Exactly solvable pieces for the spin-3/2 Heisenberg model on a six-coordinated tetragonal net, J = (3/4, 2/3, 1)

Spins 3/2 sit on an infinite six-coordinated tetragonal net. Its 3D cell has eight sites (A1 to A8), and A3(0,0,1) is A3 shifted by (0,0,1) cells. Each cell's 24 bonds form three symmetry classes:
class 1, J₁ = 3/4: A1–A3, A1–A3(0,0,1), A2–A5, A2–A5(0,0,1), A4–A6, A4–A6(0,0,−1), A7–A8, A7–A8(0,0,−1) (making chains)
class 2, J₂ = 2/3: A1–A1(0,0,1), A2–A2(0,0,1), A3–A3(0,0,1), A4–A4(0,0,1), A5–A5(0,0,1), A6–A6(0,0,1), A7–A7(0,0,1), A8–A8(0,0,1) (making chains)
class 3, J₃ = 1: A1–A2, A1–A6(1,0,−2), A2–A8(1,0,1), A3–A4, A3–A5(0,1,−1), A4–A7(0,1,2), A5–A7, A6–A8 (making chains)
H = Σ J Sᵢ·Sⱼ counts each bond once, with ħ = 1. Bound the ground-state energy per site, e.

Decimal bounds are rounded outwards (lower ones down, upper ones up). Gaps and percentages come from the printed numbers.

Let cₖ be the mean of ⟨S·S⟩ over class k. The classes have 1, 1 and 1 bonds per site, so e = (3/4)c₁ + (2/3)c₂ + c₃. An operator inequality on a small piece, averaged over its symmetry copies, constrains c₁, c₂ and c₃ in any state. Minimizing e under such constraints gives a lower bound. A piece's sites are numbered as listed, and a sum of spins shares its letter with its quantum number.

Single bonds allow −15/4 ≤ c₁, c₂, c₃ ≤ 9/4, so e ≥ −145/16, with the optimum c = (−15/4, −15/4, −15/4).

Stars.
(a) On the four-arm star {A1, A2, A3, A3(0,0,1), A6(1,0,−2)}, K = S₂+S₃+S₄+S₅ and T = S₁+K give S₁·K = (1/2)T(T+1) − (1/2)K(K+1) − 15/8, with minimum −21/2 at (K, T) = (6, 9/2) (next −9 at (5, 7/2), then −15/2 at (4, 5/2)). Its bonds 1–3, 1–4 (class 1) and 1–2, 1–5 (class 3) give 2c₁ + 2c₃ ≥ −21/2, which the last optimum's −15 violates.
(b) The four-arm star {A1, A2, A1(0,0,1), A1(0,0,−1), A6(1,0,−2)} has the levels of (a). Its bonds 1–3, 1–4 (class 2) and 1–2, 1–5 (class 3) give 2c₂ + 2c₃ ≥ −21/2, which the last optimum's −15 violates.
(c) On the six-arm star {A1, A2, A3, A1(0,0,1), A1(0,0,−1), A3(0,0,1), A6(1,0,−2)}, K = S₂+…+S₇ and T = S₁+K give S₁·K = (1/2)T(T+1) − (1/2)K(K+1) − 15/8, with minimum −15 at (K, T) = (9, 15/2) (next −27/2 at (8, 13/2), then −12 at (7, 11/2)). Its bonds 1–3, 1–6 (class 1), 1–4, 1–5 (class 2) and 1–2, 1–7 (class 3) give 2c₁ + 2c₂ + 2c₃ ≥ −15, which the last optimum's −45/2 violates.
By (a), (b) and (c), e = (1/6)(2c₁ + 2c₃) + (1/8)(2c₂ + 2c₃) + (5/24)(2c₁ + 2c₂ + 2c₃) ≥ −7/4 − 21/16 − 25/8 = −99/16, now at c = (−9/4, −9/4, −3).

Simplices.
(d) On the triangle {A1, A3, A1(0,0,−1)}, T = S₁+S₂+S₃ gives S₁·S₂ + S₁·S₃ + S₂·S₃ = (1/2)T(T+1) − 45/8, with minimum −21/4 at T = 1/2 (next −15/4 at 3/2, then −5/4 at 5/2). Its bonds 1–2, 2–3 (class 1) and 1–3 (class 2) give 2c₁ + c₂ ≥ −21/4, which the last optimum's −27/4 violates.
The new optimum also rests on a piece of an earlier kind.
(e) On the two-arm star {A1, A2, A6(1,0,−2)}, K = S₂+S₃ and T = S₁+K give S₁·K = (1/2)T(T+1) − (1/2)K(K+1) − 15/8, with minimum −6 at (K, T) = (3, 3/2) (next −9/2 at (2, 1/2), then −7/2 at (3, 5/2)). Its two bonds of class 3 give 2c₃ ≥ −6, which the last optimum's −6 just meets.
By (e), (b) and (d), e = (17/48)(2c₃) + (7/48)(2c₂ + 2c₃) + (3/8)(2c₁ + c₂) ≥ −17/8 − 49/32 − 63/32 = −45/8, now at c = (−3/2, −9/4, −3).

Complete multipartite pieces gain nothing, as c = (−3/2, −9/4, −3) still satisfies both inequalities kept for these pieces: 2c₁ + 2c₂ ≥ −12, from equal weights on the square {A1, A3, A1(0,0,−1), A3(0,0,1)} (opposite corners first); and 2c₂ + 2c₃ ≥ −12, from equal weights on the square {A1, A2(0,0,1), A2, A1(0,0,1)} (opposite corners first).

Pieces with weighted inner bonds.
(f) On the 5-site piece {A1, A2, A6(1,0,−2), A3, A1(0,0,−1)}, K = S₄+S₅, L = S₂+S₃+K and T = S₁+L give 4S₁·L + 3S₄·S₅ = 2T(T+1) − 2L(L+1) + (3/2)K(K+1) − 75/4, with minimum −153/4 at (K, L, T) = (1, 4, 5/2) and (2, 5, 7/2) (next −141/4 at (0, 3, 3/2) and (3, 6, 9/2)). Its bonds 1–4, 4–5 (class 1), 1–5 (class 2) and 1–2, 1–3 (class 3), counted with their weights, give 7c₁ + 4c₂ + 8c₃ ≥ −153/4, which the last optimum's −87/2 violates.
(g) On the 7-site piece {A1, A2, A6(1,0,−2), A3, A1(0,0,−1), A1(0,0,1), A3(0,0,1)}, K = S₄+S₅, L = S₆+S₇, M = S₂+S₃+K+L and T = S₁+M give 2S₁·M + S₆·S₇ + S₄·S₅ = T(T+1) − M(M+1) + (1/2)L(L+1) + (1/2)K(K+1) − 45/4, with minimum −51/2 at (K, L, M, T) = (2, 2, 7, 11/2), (2, 3, 8, 13/2) and (3, 3, 9, 15/2) (next −49/2 at (1, 2, 6, 9/2) and (1, 3, 7, 11/2)), up to swapping like groups of sites. Its bonds 1–4, 1–7, 4–5, 6–7 (class 1), 1–5, 1–6 (class 2) and 1–2, 1–3 (class 3), counted with their weights, give 6c₁ + 4c₂ + 4c₃ ≥ −51/2, which the last optimum's −30 violates.
By (b), (f) and (g), e = (1/9)(2c₂ + 2c₃) + (1/12)(7c₁ + 4c₂ + 8c₃) + (1/36)(6c₁ + 4c₂ + 4c₃) ≥ −7/6 − 51/16 − 17/24 = −81/16, now at c = (−3/4, −9/4, −3).

Trial states give upper bounds.
Point the spins in a plane, with A1 at 0°, A2 at 165°, A3 at 250°, A4 at 60°, A5 at 50°, A6 at 170°, A7 at 245°, A8 at 0°, and turn them by 110°, 255° and 225° per cell along the three axes. Then c₁ = (9/8)cos 110° + (9/8)cos 115°, c₂ = (9/4)cos 135° and c₃ = (9/16)cos 165° + (27/16)cos 170°, so e ≤ −3.9110.
Put A6 and A7 down and A1, A2, A3, A4, A5 and A8 up, reversing with each step along the third axis. Then 4 of 8, 8 of 8 and 6 of 8 bonds are antiparallel, so c = (0, −9/4, −9/8) and e ≤ −21/8 = −2.625.
On each antiparallel bond, with i up and j down, now apply exp(−2iθ SˣᵢSʸⱼ), and write s = sin θ, u = cos θ. These gates commute, and a partner of spin S shortens a site's mean spin by u^(2S). Summing 2S over a site's partners gives m = 12 (A1, A2, A3, A4) and 15 (A5, A6, A7, A8). With g = uᵐ⁻¹, a gated bond's ⟨S·S⟩ is multiplied by gᵢgⱼ + s(gᵢ + gⱼ), and any other's by u^(2S) for each partner that its ends don't share:
  c₁ = (9/32)u¹² + (9/16)u¹⁵ + (9/32)u¹⁸ − (9/32)u²² − (9/16)u²⁵ − (9/32)u²⁸ − (9/8)su¹¹ − (9/8)su¹⁴
  c₂ = −(9/8)u²² − (9/8)u²⁸ − (9/4)su¹¹ − (9/4)su¹⁴
  c₃ = (9/16)u²⁴ − (9/8)u²⁵ − (9/16)u²⁸ − (9/8)su¹¹ − (9/4)su¹⁴
At s = 0.1, c ≈ (−0.1602, −2.4072, −1.2984) and e ≤ −3.0233.

Each row keeps the pieces above it, except in the last column. Gaps run from the exact fractions above to the −3.9110 of the coplanar state, relative to its magnitude.
pieces added | inequalities kept for these pieces (the strongest for each left side) | e ≥ | gap | e ≥ from these and single bonds
single bonds | 6 | −9.0625 | 132% | −9.0625
stars | 16 | −6.1875 | 58% | −6.1875
simplices | 1 | −5.6250 | 44% | −6.8125
complete multipartite pieces | 2 | −5.6250 | 44% | −8.0625
pieces with weighted inner bonds | 86 | −5.0625 | 29% | −5.1587
The last column also rests on:
  3c₁ + 2c₂ + 4c₃ ≥ −75/4, from weights 2 (1–2, 1–3, 1–4, 1–5) and 1 (4–5) on the 5-site piece {A1, A2, A6(1,0,−2), A3, A1(0,0,−1)}
  4c₁ + 7c₂ + 4c₃ ≥ −129/4, from weights 3 (6–7) and 2 (1–2, 1–3, 1–4, 1–5, 1–6, 1–7) on the 7-site piece {A1, A2, A1(0,0,1), A1(0,0,−1), A6(1,0,−2), A3, A3(0,0,1)}
  for simplices, e = (7/24)c₂ + c₃ + (3/8)(2c₁ + c₂) ≥ −35/32 − 15/4 − 63/32 = −109/16
  for complete multipartite pieces, e = (1/12)c₁ + c₃ + (1/3)(2c₁ + 2c₂) ≥ −5/16 − 15/4 − 4 = −129/16
  for pieces with weighted inner bonds, e = (2/39)c₃ + (31/156)(3c₁ + 2c₂ + 4c₃) + (1/26)(4c₁ + 7c₂ + 4c₃) ≥ −5/26 − 775/208 − 129/104 = −1073/208
Of the inequalities kept in all rows together, 94 aren't printed above, as no bound in the table needs them.

So −5.0625 ≤ e ≤ −3.9110. The coplanar state, with c ≈ (−0.8602, −1.5910, −2.2052), leaves slack 2.9076 in (b), 8.2230 in (f) and 5.1540 in (g). Multiplied by 1/9, 1/12 and 1/36, that is 28%, 60% and 12% of the gap of 1.1515. With e ≤ −3.9110, single bonds and the lettered inequalities force −3.057 ≤ c₁ ≤ 0.786; c₂ ≤ 1.165; −3.000 ≤ c₃ ≤ −0.848.

Varying J₁ alone also uses:
  4c₁ + 2c₂ ≥ −19/2, from weights 2 (3–4) and 1 (1–3, 1–4, 2–3, 2–4) on the braced square {A1(0,0,−1), A3(0,0,1), A1, A3}
  4c₁ + c₂ + 2c₃ ≥ −57/4, from weights 2 (1–2, 1–3, 1–4) and 1 (3–4) on the tailed triangle {A1, A2, A3, A3(0,0,1)}
  4c₁ + c₂ + 4c₃ ≥ −75/4, from weights 2 (1–2, 1–3, 1–4, 1–5) and 1 (4–5) on the 5-site piece {A1, A2, A6(1,0,−2), A3, A3(0,0,1)}
  8c₁ + 3c₂ + 8c₃ ≥ −153/4, from weights 4 (1–2, 1–3, 1–4, 1–5) and 3 (4–5) on the 5-site piece {A1, A2, A6(1,0,−2), A3, A3(0,0,1)}
  14c₁ + 8c₂ + 8c₃ ≥ −105/2, from weights 4 (1–2, 1–3, 1–4, 1–5, 1–6, 1–7) and 3 (4–5, 6–7) on the 7-site piece {A1, A2, A6(1,0,−2), A3, A1(0,0,−1), A1(0,0,1), A3(0,0,1)}
The bound is then a broken line:
J₁ | optimal c | e ≥
0 to 7/6 | (−3/4, −9/4, −3) | −9/2 − (3/4)J₁
7/6 to 27/20 | (−57/44, −57/44, −3) | −85/22 − (57/44)J₁
27/20 to 17/12 | (−7/4, −3/4, −11/4) | −13/4 − (7/4)J₁
17/12 to 11/6 | (−9/4, −1/4, −19/8) | −61/24 − (9/4)J₁
11/6 to 2 | (−5/2, 1/4, −9/4) | −25/12 − (5/2)J₁